The order of the low levels of CH⁵⁺ at R = 2.5 bohr

Two electrons move in the continuum around fixed nuclei: C and H are a distance R apart, where R = 2.5. In atomic units Ĥ = h₁ + h₂ + 1/r₁₂, with h = −∇²/2 − 6/r_C − 1/r_H. Energies omit the nuclear repulsion, 6/2.5 = 2.4. The point group is C∞v, of whose rotations about the z axis only multiples of 45° are used to sort the states. Levels are numbered 1¹Σ⁺, 2¹Σ⁺, … in each sector. How much of their order can be proved?

Bounds are rounded outwards (lower ones down, upper ones up). Gaps come from the printed numbers.

The states of h below −2.1 are counted by the eigenvalues above 1 of its Birman–Schwinger kernel. Expanding that in 1300 Sturmians, with a bound on the rest, shows that eigenvalue number 15 is at most 0.945, so there are only 14: 6×σ + 3×π + δ. Gaussian orbitals |i⟩ approximate those, and 5×σ + 3×π + δ more allow for correlation. Bounds on their residuals prove h ≥ Σ eᵢ|i⟩⟨i| − 2.1(1 − P), where P projects on all 27. These are the main ones used below, with their radius about the centre of charge, their mean inverse distance from each kind of centre (which shows where they sit) and their e:

orbital | √⟨r²⟩ | ⟨1/r_C⟩ | ⟨1/r_H⟩ | e
1σ | 0.459 | 6.00 | 0.40 | −18.402
2σ | 0.874 | 1.48 | 0.50 | −4.998
1π | 0.972 | 1.50 | 0.39 | −4.891
3σ | 1.22 | 1.51 | 0.33 | −4.831
4σ | 2.0 | 0.61 | 1.12 | −2.895

Without repulsion a configuration has its bare energy, the sum of its e. A state with an electron outside P is only known to lie above −18.402 − 2.1 = −20.502, a ceiling on every bound from these orbitals. Bazley's projection restores part of the repulsion: by Cauchy–Schwarz, 1/r₁₂ is at least the operator that is (Q r₁₂ Q)⁻¹ on a set Q of configurations and 0 elsewhere, so that replacement lowers every level. Here Q holds all 729 products, and the true Ĥ in the same space gives upper bounds (6.9 s). Each gap is relative to the level's distance below the one-electron ion at −18.400.

level | leading configuration (uncertified) | its bare energy | lower | upper | gap
1¹Σ⁺ | (1σ)² 99% | −18.402 − 18.402 = −36.804 | −33.440 | −33.198 | 1.6%
1³Σ⁺ | 1σ 2σ 81% | −18.402 − 4.998 = −23.400 | −22.279 | −22.265 | 0.36%
2¹Σ⁺ | 1σ 2σ 87% | −18.402 − 4.998 = −23.400 | −22.130 | −22.087 | 1.2%
2³Σ⁺ | 1σ 3σ 81% | −18.402 − 4.831 = −23.233 | −22.027 | −22.011 | 0.44%
1³Π | 1σ 1π 97% | −18.402 − 4.891 = −23.293 | −22.022 | −22.006 | 0.44%
1¹Π | 1σ 1π 95% | −18.402 − 4.891 = −23.293 | −21.911 | −21.875 | 1.0%
3¹Σ⁺ | 1σ 3σ 88% | −18.402 − 4.831 = −23.233 | −21.903 | −21.863 | 1.2%
3³Σ⁺ | 1σ 4σ 97% | −18.402 − 2.895 = −21.297 | −20.760 | −20.716 | 1.9%
4¹Σ⁺ | 1σ 4σ 95% | −18.402 − 2.895 = −21.297 | −20.736 | −20.676 | 2.6%

The same calculation puts every other level at −20.502 or above, so exactly 4·1 + 1·2 + 3·3 + 1·6 = 21 states lie lower, counting each level's spin and spatial degeneracy. The proved order is 1¹Σ⁺ < 1³Σ⁺ < 2¹Σ⁺ < {2³Σ⁺, 1³Π} < {1¹Π, 3¹Σ⁺} < {3³Σ⁺, 4¹Σ⁺}, with overlapping enclosures in braces. Repulsion puts 2³Σ⁺ below 1¹Π, although 1σ 3σ starts 0.060 above 1σ 1π.

Separate Temple–Lehmann bounds with correlated Gaussians narrow 1¹Σ⁺ to [−33.2063940, −33.2063618], 1³Σ⁺ to [−22.27488, −22.26906] and 1³Π to [−22.01209, −22.00972].

Where one configuration makes up at least half of both a triplet and a singlet of the same symmetry, the best of these enclosures test Hund's rule. The means are those of the pure configuration in each spin:

configuration | levels | ⟨r₁₂⟩ | ⟨1/r₁₂⟩ | singlet − triplet | lower level
1σ 2σ | 1³Σ⁺, 2¹Σ⁺ | 0.976, 0.944 | 1.24, 1.46 | [0.13906, 0.18788] | triplet
1σ 3σ | 2³Σ⁺, 3¹Σ⁺ | 0.974, 0.945 | 1.23, 1.47 | [0.108, 0.164] | triplet
1σ 1π | 1³Π, 1¹Π | 0.895, 0.849 | 1.36, 1.56 | [0.09872, 0.13709] | triplet
1σ 4σ | 3³Σ⁺, 4¹Σ⁺ | 2.15, 2.15 | 0.570, 0.604 | [−0.020, 0.084] | undecided